Barta and Temple with polynomials for a linear-plus-quadratic potential in a box

(a) A particle in the interval 0 < x < 1, with ψ = 0 on the boundary, has H = −d²/dx² + V with V = 8x² − 8x (ħ²/2m = 1). E₀ is its lowest energy. Enclose E₀.
(b) As in (a), with V = 12x² − 8x.

Bounds are rounded outwards (lower ones down, upper ones up), the second level without V is rounded down, and energy variances are rounded up. Gaps and percentages come from the rounded numbers as printed.

(a) Writing ψ = xf(x) makes f a radial function in 3 dimensions, with ∇²f = f″ + 2f′/x and weight x².

If f > 0 inside, Barta's inequality gives E₀ ≥ inf U, where U = Hf/f.

For f = (1 − x)(1 + x/2) = 1 − x/2 − x²/2, Hf = 1/x + 3 − 8x + 12x² − 4x⁴, and
  x(1 − x)(2 + x)(U − 11/2) = 2 − 5x − 21x²/2 + 59x³/2 − 8x⁵ = x(x − 1/2)²[(1 − x)(16 + 8x) + 15/2] + 15(x − 29/80)² + 37/1280 ≥ 0
so E₀ ≥ 11/2 = 5.5.

For f = (1 − x)(1 + x − x²) = 1 − 2x² + x³, Hf = 12 − 20x + 8x² + 16x³ − 24x⁴ + 8x⁵, and
  (1 + x − x²)(U − 38/5) = 22/5 − 78x/5 + 38x²/5 + 16x³ − 8x⁴ = (x − 1/2)²[8x(1 − x) + 88/5] ≥ 0
so E₀ ≥ 38/5 = 7.6.

Without V the second level of this sector is 4π² > 39. As
  V + 2 = 2 − 8x + 8x² = 8(x − 1/2)² ≥ 0
H's second level is E₁ ≥ 39 − 2 = 37 = ρ. If E₁ ≥ ρ, then (H − E₀)(H − ρ) ≥ 0, so a state of mean energy η < ρ and variance σ² gives Temple's bounds η − σ²/(ρ − η) ≤ E₀ ≤ η.

For f = 1 − 2x² + x³, (H − 8)f = 4 − 20x + 24x² + 8x³ − 24x⁴ + 8x⁵. Averaging over the normalized measure, ⟨xⁿ⟩ = 3/(n + 3). Then
  ‖f‖² = ⟨1 − 4x² + 2x³ + 4x⁴ − 4x⁵ + x⁶⟩ = 1 − 12/5 + 1 + 12/7 − 3/2 + 1/3 = 31/210
  (f, (H − 8)f) = ⟨4 − 20x + 16x² + 52x³ − 92x⁴ + 16x⁵ + 56x⁶ − 40x⁷ + 8x⁸⟩ = 4 − 15 + 48/5 + 26 − 276/7 + 6 + 56/3 − 12 + 24/11 = 23/1155
  ‖(H − 8)f‖² = ⟨16 − 160x + 592x² − 896x³ + 64x⁴ + 1408x⁵ − 1408x⁶ + 704x⁸ − 384x⁹ + 64x¹⁰⟩ = 16 − 120 + 1776/5 − 448 + 192/7 + 528 − 1408/3 + 192 − 96 + 192/13 = 88/1365
so η = 8 + (23/1155)/(31/210) = 2774/341 and σ² = (88/1365)/(31/210) − (46/341)² < 0.419. Thus E₀ ≥ 2774/341 − 0.419/(37 − 2774/341) > 8.1203.

So 8.1203 ≤ E₀ ≤ 8.1349, a gap of 0.15% of the kinetic energy (9.87). Numerically (uncertified) E₀ ≈ 8.12981. On the same scale the lower bounds 5.5000, 7.6000 and 8.1203 miss it by 27%, 5.4% and 0.096%, and the upper by 0.052%.

(b) For f = (1 − x)(1 − 2x/9) = 1 − 11x/9 + 2x²/9, Hf = 22/(9x) − 4/3 − 8x + 196x²/9 − 148x³/9 + 8x⁴/3, and
  x(1 − x)(9 − 2x)(U − 7) = 22 − 75x + 5x² + 182x³ − 148x⁴ + 24x⁵ = (x − 1/2)²[(1 − x)[x(100 − 24x) + 48] + 40] ≥ 0
so E₀ ≥ 7.

For f = (1 − x)(1 + x − x²) = 1 − 2x² + x³, Hf = 12 − 20x + 12x² + 16x³ − 32x⁴ + 12x⁵, and
  (1 + x − x²)(U − 25/3) = 11/3 − 49x/3 + 37x²/3 + 20x³ − 12x⁴ = 12x(x − 1/3)²(1 − x) + (65/3)(x − 53/130)² + 17/260 ≥ 0
so E₀ ≥ 25/3 > 8.333.

As
  V + 4/3 = 4/3 − 8x + 12x² = 12(x − 1/3)² ≥ 0
H's second level is E₁ ≥ 39 − 4/3 > 37 = ρ.

For f = 1 − 2x² + x³, (H − 9)f = 3 − 20x + 30x² + 7x³ − 32x⁴ + 12x⁵. Averaging over the normalized measure, ⟨xⁿ⟩ = 3/(n + 3). Then
  ‖f‖² = ⟨1 − 4x² + 2x³ + 4x⁴ − 4x⁵ + x⁶⟩ = 1 − 12/5 + 1 + 12/7 − 3/2 + 1/3 = 31/210
  (f, (H − 9)f) = ⟨3 − 20x + 24x² + 50x³ − 112x⁴ + 28x⁵ + 71x⁶ − 56x⁷ + 12x⁸⟩ = 3 − 15 + 72/5 + 25 − 48 + 21/2 + 71/3 − 84/5 + 36/11 = 13/330
  ‖(H − 9)f‖² = ⟨9 − 120x + 580x² − 1158x³ + 428x⁴ + 1772x⁵ − 2351x⁶ + 272x⁷ + 1192x⁸ − 768x⁹ + 144x¹⁰⟩ = 9 − 90 + 348 − 579 + 1284/7 + 1329/2 − 2351/3 + 408/5 + 3576/11 − 192 + 432/13 = 5513/30030
so η = 9 + (13/330)/(31/210) = 3160/341 and σ² = (5513/30030)/(31/210) − (91/341)² < 1.18. Thus E₀ ≥ 3160/341 − 1.18/(37 − 3160/341) > 9.224.

So 9.224 ≤ E₀ ≤ 9.267, a gap of 0.43% of the kinetic energy (9.89). Numerically (uncertified) E₀ ≈ 9.2420. On the same scale the lower bounds 7.000, 8.333 and 9.224 miss it by 23%, 9.2% and 0.18%, and the upper by 0.25%.